A dilute two-dimensional Bose gas with two repulsive steps

Spinless bosons fill the plane, with ħ = mass = 1 and a pair potential v(r) that is 4 up to r = 0.6, 1 up to r = 1 and 0 beyond. We bound the ground-state energy per particle, e, in the thermodynamic limit, at the densities n = 0.0002, n = 2×10⁻¹², n = 10⁻²⁵ and n = 5×10⁻⁴¹.

Bounds on e are rounded outwards (lower ones down, upper ones up), and the gaps between them come from the printed numbers. Each k² is rounded down.

Solve ∇²f = vf outwards, with I₀(κr) and K₀(κr), κ = √v: κ = 2 gives f′/f = 1.026 at r = 0.6 and κ = 1 gives f′/f = 0.7209 at r = 1. Matching ln(r/a) gives the scattering length a = exp(−1/0.7209) = 0.2498. Energies marked * are in units of the dilute limit, 2πn/|ln na²|.

Dyson's lemma. If −∇²f + vf = k²f has f > 0 and f′ ≥ 0 up to R, then integrating along rays in the other particles' Voronoi cells gives H ≥ k²X/2, where X counts the particles with a neighbour within R. The others form a packing, so their share is at most 2/(√3 nR²) (Thue), and e ≥ k²(1 − share)/2.

From above, take such an f with f′(b) just above 0, scaled to 1 from b on. Its product over pairs has e = (n/2)∫g(v − ½∇²ln f) (Jackson–Feenberg). The bracket is nonnegative, and as f ≤ 1 the pair distribution obeys g ≤ f²/(1 − h)², with h = n∫(1 − f²). So e ≤ e₂/(1 − h)², where e₂ = (n/2)∫(f′² + vf²).

Quantity | n = 0.0002 | n = 2×10⁻¹² | n = 10⁻²⁵ | n = 5×10⁻⁴¹
na² | 0.0000125 | 1.25×10⁻¹³ | 6.24×10⁻²⁷ | 3.12×10⁻⁴²
R | 110 | 1.1×10⁶ | 4.7×10¹² | 2.1×10²⁰
k² | 0.0000308 | 1.13×10⁻¹³ | 3.03×10⁻²⁷ | 9.56×10⁻⁴³
packed share | 0.477 | 0.477 | 0.5227 | 0.524
e* ≥ | 0.0723 | 0.0698 | 0.0694 | 0.0692
b | 30 | 300000 | 1.5×10¹² | 6×10¹⁹
h | 0.061315 | 0.0206 | 0.01215 | 0.00607
e₂* | 1.235179 | 1.0796 | 1.03390 | 1.0236
e* ≤ | 1.4019 | 1.1255 | 1.0595 | 1.0362

Cells (Lieb–Yngvason). In Neumann cells of side ℓ, keep a share η of the kinetic energy, with gap Δ = ηπ²/(2ℓ²), and turn the rest into UX, with U = (1 − η)k²/2. In the constant state |0⟩ of p particles, let q be the chance that a pair is within R, and q₀ ≤ 1 its value without walls. Then ⟨X⟩ ≥ x = p(q/q₀)(1 − (1 − q₀)^(p−1)), and counting pairs gives ⟨X²⟩/⟨X⟩ ≤ w = min(p, p(p − 1)q[2 + (p − 2)(4q₀ + (p − 3)q)]/x). Since X ≥ X|0⟩⟨0|X/⟨X⟩, the cell's energy Eₚ is at least the smaller root of E² − (Δ + Uw)E + ΔUx, and E₁ = 0. If Eₚ ≥ μp − c up to a p at which Eₚ ≥ μp, superadditivity extends that to all p, and e ≥ μ − c/(nℓ²). The tables show a few p, and their x, w and Eₚ* use unrounded inputs.

n = 0.0002: ℓ = 99, R = 32, k² = 0.000471 and η = 0.62 give Δ* = 2.80, U* = 0.804 and q = 0.2436. Take μ* = 0.2354.
p | 2 | 3 | 5
x | 0.4873 | 1.222 | 2.956
w | 2.000 | 3.000 | 5.000
Eₚ* | 0.2649 | 0.5964 | 1.181
Eₚ* − μ*p | −0.2059 | −0.1098 | 0.004
The worst of all p ≤ 5 is p = 1, so e* ≥ 0.2354 − 0.2354/1.9602, which certifies 0.115.

n = 2×10⁻¹²: ℓ = 10⁶, R = 330000, k² = 1.37×10⁻¹² and η = 0.42 give Δ* = 4.90, U* = 0.939 and q = 0.2522. Take μ* = 0.3523.
p | 2 | 4 | 6
x | 0.5044 | 2.109 | 3.878
w | 2.000 | 4.000 | 6.000
Eₚ* | 0.3618 | 1.324 | 2.122
Eₚ* − μ*p | −0.3428 | −0.0852 | 0.0082
The worst of all p ≤ 6 is p = 1, so e* ≥ 0.3523 − 0.3523/2, which certifies 0.176.

n = 10⁻²⁵: ℓ = 4.5×10¹², R = 1.5×10¹², k² = 3.09×10⁻²⁶ and η = 0.28 give Δ* = 6.55, U* = 1.07 and q = 0.2565. Take μ* = 0.4398.
p | 2 | 4 | 6
x | 0.5129 | 2.128 | 3.893
w | 2.000 | 4.000 | 6.000
Eₚ* | 0.4350 | 1.618 | 2.640
Eₚ* − μ*p | −0.4446 | −0.1412 | 0.0012
The worst of all p ≤ 6 is p = 2, so e* ≥ 0.4398 − 0.4446/2.025, which certifies 0.220.

n = 5×10⁻⁴¹: ℓ = 2.3×10²⁰, R = 5.8×10¹⁹, k² = 1.28×10⁻⁴¹ and η = 0.36 give Δ* = 10.2, U* = 1.25 and q = 0.1590. Take μ* = 0.4959.
p | 2 | 6 | 9
x | 0.3181 | 3.209 | 5.960
w | 2.000 | 6.000 | 9.000
Eₚ* | 0.3270 | 2.730 | 4.474
Eₚ* − μ*p | −0.6648 | −0.2454 | 0.0109
The worst of all p ≤ 9 is p = 2, so e* ≥ 0.4959 − 0.6648/2.645, which certifies 0.244.

Result | n = 0.0002 | n = 2×10⁻¹² | n = 10⁻²⁵ | n = 5×10⁻⁴¹
e* ≥, cells reoptimized for Temple's Ux(Δ − Uw)/(Δ − Ux) | 0.0835 | 0.144 | 0.196 | 0.228
best gap/upper bound | 92% | 84% | 79% | 76%